(s + d)⊗h pseudo-Jahn–Teller model: bounds on ⟨N⟩

A level |s⟩ (σz = −1) and five degenerate levels |i⟩ (σz = +1) are mixed by five degenerate vibrations aᵢ. Their number of quanta, N = Σaᵢ†aᵢ, has no cut-off, and in units of one quantum
H = N + 0.5σz + Σᵢ(|s⟩⟨i| + |i⟩⟨s|)(aᵢ + aᵢ†).
Enclose ⟨N⟩ in the lowest of the states that H connects to |s⟩ with no quanta.

Bounds are rounded outwards (lower ones down, upper ones up), and pivots are rounded down. Widths come from the printed numbers.

Rotations and reflections leave one state for each N: (Σaᵢ†²)ʲ on the starting state for N = 2j, and Σaᵢ†|i⟩⟨s| on that for N = 2j+1. Raising an |s⟩ state gives Σaᵢaᵢ† = N + 5 as the squared norm, and lowering it gives N. In this chain d(n) = ⟨n|H|n⟩ and β(n) = ⟨n−1|H|n⟩², counting sites from 0.
d(2j) = 2j − 0.5, β(2j) = 2j.
d(2j+1) = (2j+1) + 0.5 = 2j + 1.5, β(2j+1) = 2j+5.
Thus d = −0.5, 1.5, 1.5, 3.5, 3.5, 5.5, 5.5, 7.5, … and β = 0, 5, 2, 7, 4, 9, 6, 11, ….

The lowest state is a trial state for H + εN, whose lowest level therefore obeys E(ε) ≤ E(0) + ε⟨N⟩. So E(0) is needed from above, and E(±ε) from below. The state ψ = (100, −78, 48, −26, 12, −5, 2, −1) has Σψ² = 19238 and Σdψ² = −5000 + 9126 + 3456 + 2366 + 504 + 137.5 + 22 + 7.5 = 10619, and the links subtract 2(7800√5 + 3744√2 + 1248√7 + 312√4 + 60√9 + 10√6 + 2√11) ≥ 53746.3, so ⟨H⟩ ≤ (10619 − 53746.3)/19238 ≤ −2.2417. Its own value of N, (6084 + 4608 + 2028 + 576 + 125 + 24 + 7)/19238 ≈ 0.699, is no bound.

For ε = 0.05, d(2j) = 2.1j − 0.5 and d(2j+1) = 2.1j + 1.55. For any weight q > 0, a link can lower the energy by at most qψ(n)² + (β/q)ψ(n−1)², by a completed square. So H ≥ diag R, with R(n) = d(n) − q(n) − β(n+1)/q(n+1) and q(0) = 0. The weights q(2j) = 0.625(2j) and q(2j+1) = 0.625(2j+5) give
R(2j) = 2.1j − 0.5 − 0.625(2j) − 1.6 = 0.85j − 2.1,
R(2j+1) = 2.1j + 1.55 − 0.625(2j+5) − 1.6 = 0.85j − 3.175.
Beyond site 7, R(n) ≥ R(9) = 0.225 ≥ x = −2.2083, so there the pivots of H − x, eliminated inwards by p(n) = d(n) − x − β(n+1)/p(n+1), are at least q(n). From q(8) = 5, rounding down:
p(7): 10.0583 − 8/5 → 8.4583
p(6): 8.0083 − 11/8.4583 → 6.7078
p(5): 7.9583 − 6/6.7078 → 7.0638
p(4): 5.9083 − 9/7.0638 → 4.6341
p(3): 5.8583 − 4/4.6341 → 4.9951
p(2): 3.8083 − 7/4.9951 → 2.4069
p(1): 3.7583 − 2/2.4069 → 2.9273
p(0): 1.7083 − 5/2.9273 → 0.0002
All are positive, so E(0.05) ≥ −2.2083.

For ε = −0.05, d(2j) = 1.9j − 0.5 and d(2j+1) = 1.9j + 1.45. The same q gives R(2j) = 0.65j − 2.1 and R(2j+1) = 0.65j − 3.275. Beyond site 7, R(n) ≥ R(9) = −0.675 ≥ x = −2.2785, and from q(8) = 5:
p(7): 9.4285 − 8/5 → 7.8285
p(6): 7.4785 − 11/7.8285 → 6.0733
p(5): 7.5285 − 6/6.0733 → 6.5405
p(4): 5.5785 − 9/6.5405 → 4.2024
p(3): 5.6285 − 4/4.2024 → 4.6766
p(2): 3.6785 − 7/4.6766 → 2.1816
p(1): 3.7285 − 2/2.1816 → 2.8117
p(0): 1.7785 − 5/2.8117 → 0.0002
So E(−0.05) ≥ −2.2785.

Hence ⟨N⟩ ≥ (−2.2083 + 2.2417)/0.05 = 0.668 and ⟨N⟩ ≤ (−2.2417 + 2.2785)/0.05 = 0.736. With more digits in the energies, and ⟨N⟩ ≈ 0.701 as the scale:
last site kept | ε | lower | upper | width/⟨N⟩
3 | ±0.1 | 0.13 | 1.40 | 1.8
3 | ±0.01 | −5.0 | 6.5 | 16
3 | ±0.001 | −57 | 59 | 165
7 | ±0.1 | 0.65 | 0.77 | 0.17
7 | ±0.01 | 0.691 | 0.711 | 0.029
7 | ±0.001 | 0.655 | 0.746 | 0.13
12 | ±0.1 | 0.65 | 0.76 | 0.16
12 | ±0.01 | 0.695 | 0.706 | 0.016
12 | ±0.001 | 0.6999 | 0.7011 | 0.0017

The curvature −E″(0) ≈ 1.0 adds about 1.0|ε| to the width at small ε, while errors in the energies are divided by |ε|. From the row with last site 12 and ε = ±0.001, 0.6999 ≤ ⟨N⟩ ≤ 0.7011.